The Hartree–Fock weight in [CH₂CHCHCHCHCHCHOH]⁺, from energy moments

C₇H₉O⁺ is the planar all-trans zigzag CH₂–CH–CH–CH–CH–CH–CH–OH, numbered 1 to 8 in that order. Its chain bonds lie in the yz plane at ±30° to +y, with the even atoms towards +z, and all its angles are 120°, with the zigzag continued by the H on O8. It has C1–C2 = 1.36, C2–C3 = 1.43, C3–C4 = 1.39, C4–C5 = 1.41, C5–C6 = 1.40, C6–C7 = 1.38, C7–O8 = 1.30, C–H = 1.09 and O–H = 0.97 Å. Ĥ is the Coulomb Hamiltonian of 8 π electrons (50 more are frozen) in 8 orbitals: π₁² π₂² π₃² π₄² of Hartree–Fock (RHF) in cc-pVDZ, and the 4 virtual π combinations closest to the STO-3G space. Its rounded integrals define a finite-basis problem, not the continuum one. Energies are in mEh, with totals counted from E(RHF) = −344.925 Eh. The Fock levels are π₁ −772 (73% on O8), π₂ −634 (28% on C4), π₃ −563 (28% on C2), π₄ −462 (28% on C4), π₅ −88 (31% on C5), π₆ 63 (24% on C7), π₇ 176 (24% on C6) and π₈ 246. Percentages are uncertified weights of orbitals on atoms and, below, of vectors in excitations i → a of the RHF determinant (only the largest are listed).

ψ is the lowest of 1764 ¹A′ states (in Cs), with energy E₀. Bound w = |⟨Φ|ψ⟩|², for the RHF determinant Φ, from its Lanczos coefficients a_k (diagonal) and b_k, which encode its energy moments, and a sharp floor under the second level. Bounds are rounded outwards. Widths are taken from the printed bounds; other table entries, intermediate steps and diagnostics use unrounded values.

As exceptions, (V/D)², the share of the variance and the share of the slack come from the printed numbers.

The second ¹A′ level (78% π₄ → π₅), rounded down, is β = 109. A verified Cholesky factorization of Ĥ − β plus a rank-one term proves that only ψ lies below it (this step needs the whole matrix, and is not timed below). So w is Φ's whole weight below 109. These are the heaviest excitations in ψ, each with the norm V and mean energy D of its part of ĤΦ, and the first-order weight (V/D)² (all uncertified):
excitation | coupling V | energy D | (V/D)² | weight in ψ
π₃ π₄ → π₆ π₇ | 66 | 1017 | 0.0042 | 0.0080
π₄² → π₅² | 46 | 460 | 0.010 | 0.0069
π₄² → π₆² | 56 | 691 | 0.0066 | 0.0065
π₂ π₄ → π₆ π₈ | 63 | 1090 | 0.0033 | 0.0059
π₃ π₄ → π₅ π₆ | 52 | 743 | 0.0049 | 0.0054

Their V² make up 29% of the variance, b₁² = 234.96². With a₁ = 0, Cantelli's inequality gives w ≥ 109²/(109² + 234.96²) ≈ 0.177. Next, a₂ = 879.59, so the Ritz values are 439.795 ∓ √(439.795² + 234.96²) = −58.83 and 938.42. As E₀ is below the first, averaging (Ĥ − 938.42)² in Φ gives w ≤ (234.96² + 938.42²)/997.25² ≈ 0.942 (Gauss). For the other side, the pivots of the Lanczos matrix minus β start from d₁ = −109, with d₂ = 879.59 − 109 + 234.96²/109 = 1277.1. Closing the chain with a* = β + b₂²/d₂ = 109 + 387.92²/1277.1 = 226.8 makes β an eigenvalue, with the levels −104.3, 109 and 1101.7 (Gauss–Radau) and the lowest eigenvector (1, −0.4438, 0.5200). No spectrum with these moments has less weight below β (Chebyshev–Markov–Stieltjes), so w ≥ 1/(1 + 0.4438² + 0.5200²) ≈ 0.681.

Repeating this for 10 steps (37 ms to find a_k and b_k), the lowest levels also enclose E₀ (Lehmann, Ritz). The last column uses the uncertified w = 0.90962:
k | a_k | b_k | d_k | a* | E₀ ≥ | E₀ ≤ | w ≥ | w ≤ | width/(1 − w)
1 | 0 | 235 | −109 | −397 | −506.5 | 0 | 0.177 | 1 | 9.1
2 | 880 | 388 | 1277 | 227 | −104.3 | −58.8 | 0.681 | 0.942 | 2.9
3 | 1419 | 626 | 1192 | 438 | −74.0 | −65.4 | 0.855 | 0.924 | 0.76
4 | 1628 | 877 | 1190 | 755 | −69.5 | −66.8 | 0.892 | 0.918 | 0.29
5 | 1823 | 939 | 1069 | 934 | −68.4 | −67.3 | 0.902 | 0.915 | 0.14
6 | 2138 | 1117 | 1204 | 1145 | −68.05 | −67.58 | 0.9065 | 0.9126 | 0.067
7 | 2125 | 942 | 980 | 1015 | −67.92 | −67.72 | 0.9082 | 0.9113 | 0.034
8 | 2148 | 1170 | 1133 | 1317 | −67.868 | −67.776 | 0.9089 | 0.9106 | 0.019
9 | 2553 | 1217 | 1236 | 1306 | −67.847 | −67.803 | 0.90930 | 0.91013 | 0.0092
10 | 2395 | 1121 | 1089 | 1263 | −67.838 | −67.817 | 0.90947 | 0.90990 | 0.0048

At k = 3, 79% of the slack is in the lower bound, whose spectrum puts 0.083 at 109. The true second level has 0.0039, and the heaviest excited levels have 0.0069 at 560 (12% π₄² → π₅ π₆), 0.0057 at 689 (4.4% π₂ π₃ → π₅ π₆) and 0.0054 at 707 (7.9% π₂ π₃ → π₅ π₈), uncertified. Lowering β to 21 or −32 would leave w ≥ 0.722 or 0.331. Knowing E₀ = −67.83 would give Eckart's w ≥ 109/176.83 ≈ 0.616, and Gordon's w ≤ 1/(1 + (67.83/234.96)²) ≈ 0.924, and then [0.877, 0.915] at k = 2, [0.9031, 0.9121] at k = 3 and [0.9074, 0.9108] at k = 4.

Varying C7–O8, with new orbitals each time:
C7–O8 | b₁ | a₂ | b₂ | β | w ≥ (Cantelli) | w at k = 2 | w later | heaviest excitation
1.10 Å | 243 | 939 | 441 | 128 | 0.216 | [0.688, 0.944] | [0.9008, 0.9046] at k = 7 | 0.74% π₄² → π₅²
1.30 Å | 235 | 880 | 388 | 109 | 0.177 | [0.681, 0.942] | [0.9082, 0.9113] at k = 7 | 0.80% π₃ π₄ → π₆ π₇
1.40 Å | 233 | 858 | 373 | 105 | 0.169 | [0.680, 0.940] | [0.9091, 0.9117] at k = 7 | 0.82% π₃ π₄ → π₆ π₇
1.60 Å | 231 | 827 | 356 | 105 | 0.171 | [0.686, 0.937] | [0.9050, 0.9100] at k = 6 | 0.86% π₄² → π₅²